Three lower bounds compared for a Coulomb potential with a 1/r⁴ core in two dimensions

(a) A particle in two dimensions has H = −∇² + V with V = 1/(4r⁴) − 12/r (ħ²/2m = 1). E₀ is its lowest energy with angular momentum ℓ = 1. Bound E₀ by a solvable potential, by a factorization and by Temple's inequality.
(b) As in (a), with V = 1/(2r⁴) − 12/r.

Bounds are rounded outwards (lower ones down, upper ones up), and energy variances are rounded up. Gaps, percentages and ratios of misses come from the rounded numbers as printed.

(a) Writing ψ = re^(iθ)f(r) makes f a radial function in 4 dimensions, with ∇²f = f″ + 3f′/r and weight r³.

The Kratzer potential V₀ = 85/(36r²) − 133/(9r) has levels eₙ = −17689/(36(3n + 7)²). Since
  r⁴(V − V₀ + 1/5) = r⁴/5 + 25r³/9 − 85r²/36 + 1/4 = (r − 1/2)²(r²/5 + 134r/45 + 101/630) + (128/315)(r − 23/32)² ≥ 0
min–max gives E₀ ≥ −361/36 − 1/5 = −1841/180.

For real W(r), integrating ‖f′ + Wf‖² by parts gives H = A†A + U, with A = d/dr + W and U = V + div W − W², where div W = W′ + 3W/r (it is enough to treat f that vanish near r = 0). As A†A ≥ 0, E₀ ≥ inf U, and a number lies under U if the difference can be written with no negative term. With W = k + b/r + a/r², U = −k² + (−2bk + 3k − 12)/r + (−2ak − b² + 2b)/r² + (a − 2ab)/r³ + (1/4 − a²)/r⁴, and inf U is largest near a = −0.399, b = −0.305 and k = 2.88. For W = 23/8 − 3/(10r) − 2/(5r²),
  div W = 69/(8r) − 3/(5r²) − 2/(5r³) and W² = 529/64 − 69/(40r) − 221/(100r²) + 6/(25r³) + 4/(25r⁴)
  U = −529/64 − 33/(20r) + 161/(100r²) − 16/(25r³) + 9/(100r⁴)
  r⁴(U + 14177/1600) = 119r⁴/200 − 33r³/20 + 161r²/100 − 16r/25 + 9/100 = (r − 1)²[(529/900)(r − 9/23)² + 13r²/1800] + r²/200 ≥ 0
so E₀ ≥ −14177/1600 > −8.861.

Let E₁ be the bottom of the rest of the spectrum in this sector. The Kratzer potential V₀ = 5/(4r²) − 13/r has levels eₙ = −169/(4(n + 2)²). Since
  r⁴(V − V₀ + 1/9) = r⁴/9 + r³ − 5r²/4 + 1/4 = (r − 3/4)²(r²/9 + 7r/6 + 7/16) + 1/256 ≥ 0
min–max gives E₁ ≥ −169/36 − 1/9 = −173/36 > −5. If E₁ ≥ ρ, then (H − E₀)(H − ρ) ≥ 0, so a state of mean energy η < ρ and variance σ² gives Temple's bounds η − σ²/(ρ − η) ≤ E₀ ≤ η.

For f = φ = r³ e^(−3r), (H + 9)f = (15/r − 15/r² + 1/(4r⁴))φ. Averaging over the normalized φ², ⟨rⁿ⁺¹⟩/⟨rⁿ⟩ = (n + 10)/6, so ⟨1/r⁸⟩ = 162/35, ⟨1/r⁶⟩ = 27/35, ⟨1/r⁵⟩ = 18/35, ⟨1/r⁴⟩ = 3/7, ⟨1/r³⟩ = 3/7, ⟨1/r²⟩ = 1/2 and ⟨1/r⟩ = 2/3. Then
  (f, (H + 9)f) = ⟨15/r − 15/r² + 1/(4r⁴)⟩ = 10 − 15/2 + 3/28 = 73/28
  ‖(H + 9)f‖² = ⟨225/r² − 450/r³ + 225/r⁴ + 15/(2r⁵) − 15/(2r⁶) + 1/(16r⁸)⟩ = 225/2 − 1350/7 + 675/7 + 27/7 − 81/14 + 81/280 = 4041/280
so η = −9 + 73/28 = −179/28 and σ² = 4041/280 − (73/28)² < 7.64. Thus E₀ ≥ −179/28 − 7.64/(−5 + 179/28) > −11.878.

So −8.861 ≤ E₀ ≤ −6.392, a gap of 28% of the binding energy. Numerically (uncertified) E₀ ≈ −8.8171. On the same scale the lower bounds −10.228, −8.861 and −11.878 miss it by 16%, 0.50% and 35%, and the upper by 28%. Here the factorization comes 1.4109/0.0439 ≈ 32 times closer than the solvable potential.

(b) The Kratzer potential V₀ = 3/r² − 115/(8r) has levels eₙ = −13225/(64(2n + 5)²). Since
  r⁴(V − V₀ + 3/4) = 3r⁴/4 + 19r³/8 − 3r² + 1/2 = (r − 2/3)²(3r²/4 + 27r/8 + 9/8) + r²/24 ≥ 0
min–max gives E₀ ≥ −529/64 − 3/4 = −577/64.

With W = b + a/r², U = −b² + (3b − 12)/r − 2ab/r² + a/r³ + (1/2 − a²)/r⁴, and inf U is largest near a = −0.676 and b = 2.40. For W = 12/5 − 2/(3r²),
  div W = 36/(5r) − 2/(3r³) and W² = 144/25 − 16/(5r²) + 4/(9r⁴)
  U = −144/25 − 24/(5r) + 16/(5r²) − 2/(3r³) + 1/(18r⁴)
  r⁴(U + 8) = 56r⁴/25 − 24r³/5 + 16r²/5 − 2r/3 + 1/18 = (56/25)(r² − 15r/14 + 1/8)² + (2/37)(r − 37/60)² + 94r²/6475 ≥ 0
so E₀ ≥ −8.

The Kratzer potential V₀ = 3/r² − 15/r has levels eₙ = −225/(2n + 5)². Since
  r⁴(V − V₀) = 3r³ − 3r² + 1/2 = (r − 2/3)²(3r + 1) + 1/18 ≥ 0
min–max gives E₁ ≥ −225/49 > −14/3.

For f = φ = r³ e^(−3r), (H + 9)f = (15/r − 15/r² + 1/(2r⁴))φ. Averaging over the normalized φ², ⟨rⁿ⁺¹⟩/⟨rⁿ⟩ = (n + 10)/6, so ⟨1/r⁸⟩ = 162/35, ⟨1/r⁶⟩ = 27/35, ⟨1/r⁵⟩ = 18/35, ⟨1/r⁴⟩ = 3/7, ⟨1/r³⟩ = 3/7, ⟨1/r²⟩ = 1/2 and ⟨1/r⟩ = 2/3. Then
  (f, (H + 9)f) = ⟨15/r − 15/r² + 1/(2r⁴)⟩ = 10 − 15/2 + 3/14 = 19/7
  ‖(H + 9)f‖² = ⟨225/r² − 450/r³ + 225/r⁴ + 15/r⁵ − 15/r⁶ + 1/(4r⁸)⟩ = 225/2 − 1350/7 + 675/7 + 54/7 − 81/7 + 81/70 = 468/35
so η = −9 + 19/7 = −44/7 and σ² = 468/35 − (19/7)² = 1471/245. Thus E₀ ≥ −44/7 − (1471/245)/(−14/3 + 44/7) = −1699/170 > −10.00.

So −8.00 ≤ E₀ ≤ −6.28, a gap of 22% of the binding energy. Numerically (uncertified) E₀ ≈ −7.741. On the same scale the lower bounds −9.02, −8.00 and −10.00 miss it by 17%, 3.3% and 29%, and the upper by 19%. Here the factorization comes 1.279/0.259 ≈ 4.9 times closer than the solvable potential.